Stability against breakup of d p p̄ p̄

Four point charges move in continuous three-dimensional space, with H = Σ pᵢ²/2mᵢ + Σᵢ<ⱼ qᵢqⱼ/rᵢⱼ and ħ = 1. Particles 1 to 4 are d, p, p̄, p̄, with charges +1, +1, −1, −1 and masses 17.75, 8.88, 8.88, 8.88 in muon masses, so that energies are in muonic hartree. Only Coulomb forces act, and nothing decays. E is the bottom of the spectrum, at zero total momentum, with identical particles symmetric in space. Labels such as 13 name groups of particles. Is there a bound state, and by how much?

All bounds are rounded outwards (lower ones down, upper ones up), with T and the required −V rounded up. Percentages come from the printed numbers and, except the first trial function's, are rounded down.

By the HVZ theorem the continuum starts at the lowest breakup into two fragments. A trial energy proves binding only against lower bounds on those. A fragment with no attraction counts as 0, and a pair with attraction −g/r and ν = 1/mᵢ + 1/mⱼ has −g²/(2ν). Triples are bounded below by a verified local energy (Barta) or by their pairs. Upper bounds come from Gaussians or from their own breakups. Rounded outwards:
13 (d p̄), 14: g = 1, ν = 1/17.75 + 1/8.88, energy [−2.9595, −2.9594]
23 (p p̄), 24: g = 1, ν = 1/8.88 + 1/8.88, energy −2.22
123 (d p p̄), 124: [−2.9654, −2.9594], not shown to be below its pair 13
134 (d p̄ p̄): [−3.1146, −3.0929], at least 4.5% below its pair 13
234 (p p̄ p̄): [−2.3391, −2.3265], at least 4.7% below its pair 23

The breakups, up to symmetry, are:
fragments | their charges | energy
13 + 24 | 0, 0 | [−5.1795, −5.1794]
134 + 2 | −1, +1 | [−3.1146, −3.0929]
123 + 4 | +1, −1 | [−2.9654, −2.9594]
234 + 1 | −1, +1 | [−2.3391, −2.3265]
12 + 34 | +2, −2 | 0
The lowest is 13 + 24.

A first trial function is exp(−Σ aᵢⱼrᵢⱼ²), with a₁₃ = a₁₄ = 4.4, a₂₃ = a₂₄ = 2.3 and the rest zero. Its kinetic energy is (3/2)Σaν ≈ (3/2)(2 × 4.4 × 0.1690 + 2 × 2.3 × 0.2252) ≈ 3.78. Each ⟨1/r⟩ is √(8/(πΩ)), where Ω is the pair's resistance in a network of conductances aᵢⱼ: Ω₁₂ = 0.3310, Ω₁₃ = Ω₁₄ = 0.1883, Ω₂₃ = Ω₂₄ = 0.2920, Ω₃₄ = 0.2985. The potential energy is 2.774 − 2 × 3.677 − 2 × 2.953 + 2.921 ≈ −7.57. The total, about −3.79, is 27% short of −5.1795.

Sums of such Gaussians, symmetrized and with every aᵢⱼ locally optimized as a random search adds terms, under a growing cap on their widths, give in ball arithmetic the upper bounds U. Margins are relative, and rounded down.
Gaussians | U | margin below −5.1795 | seconds
1 | −4.39 | −15.3% | 0.05
3 | −5.03 | −2.89% | 0.1
8 | −5.25 | 1.36% | 0.5
20 | −5.3359 | 3.01% | 1.7
60 | −5.3533 | 3.35% | 4.6
200 | −5.3548 | 3.38% | 19

U first passes −5.1795 with eight Gaussians. The system is bound, by at least 0.175. A separate splitting of H into triples gives E ≥ −6.031, so the binding energy is at most 0.852.

In the last trial state (⟨1/r⟩ is rounded so as to raise the energy, and ⟨r⟩ is uncertified):
pairs | qᵢqⱼ | ⟨1/r⟩ | ⟨r⟩ | ⟨r⟩ of the pair alone
12 | +1 | 2.3057 | 0.572 | –
13, 14 | −1 | 4.2633 | 0.401 | 0.253
23, 24 | −1 | 3.3977 | 0.464 | 0.338
34 | +1 | 2.3070 | 0.579 | –
Its potential energy is thus V ≤ −10.709, and its kinetic energy is found to be T ≤ 18.580/m₁ + 10.278/m₂ + 13.990/m₃ + 13.990/m₄. For other masses the same state, best dilated, gives E ≤ −V²/(4T). That proves binding if it's below each breakup whose fragments don't have opposite charges, since a 1/r tail binds any that do. For example:
change | T | E ≤ | those breakups ≥ | verdict
m₁ × 0.8 | 5.6168 | −5.104 | −4.952 (13 + 24) | bound
m₁ × 1.25 | 5.1458 | −5.571 | −5.391 (13 + 24) | bound
m₂ × 0.8 | 5.6445 | −5.079 | −4.933 (13 + 24) | bound
m₂ × 1.25 | 5.1237 | −5.595 | −5.427 (13 + 24) | bound
m₃ × 0.8 | 5.7490 | −4.987 | −4.933 (14 + 23) | bound
m₃ × 1.25 | 5.0401 | −5.688 | −5.635 (13 + 24) | bound
m₃ and m₄ × 0.8 | 6.1429 | −4.667 | −4.511 (13 + 24) | bound
m₃ and m₄ × 1.25 | 4.7250 | −6.067 | −5.882 (13 + 24) | bound
At the original masses it's enough that −V ≥ 10.534 > √(4 × 5.3551 × 5.1795). The repulsions add up to at most 4.613 and can only raise thresholds, so they could all be 3.7% stronger.

Suppose that only one level of the trial state's symmetry lay below ρ = −5.1795, which isn't proved. With the state's variance of 0.563 and ρ − U ≥ 0.175, Temple's inequality would give E ≥ −5.354820 − 0.563/0.175 ≥ −8.58, no better than −6.031. A further calculation, which weights the residual by the inverse kinetic energy (Lehmann and Goerisch), would give −5.35814. Without the hypothesis, this shows only that some level lies between that value and ρ.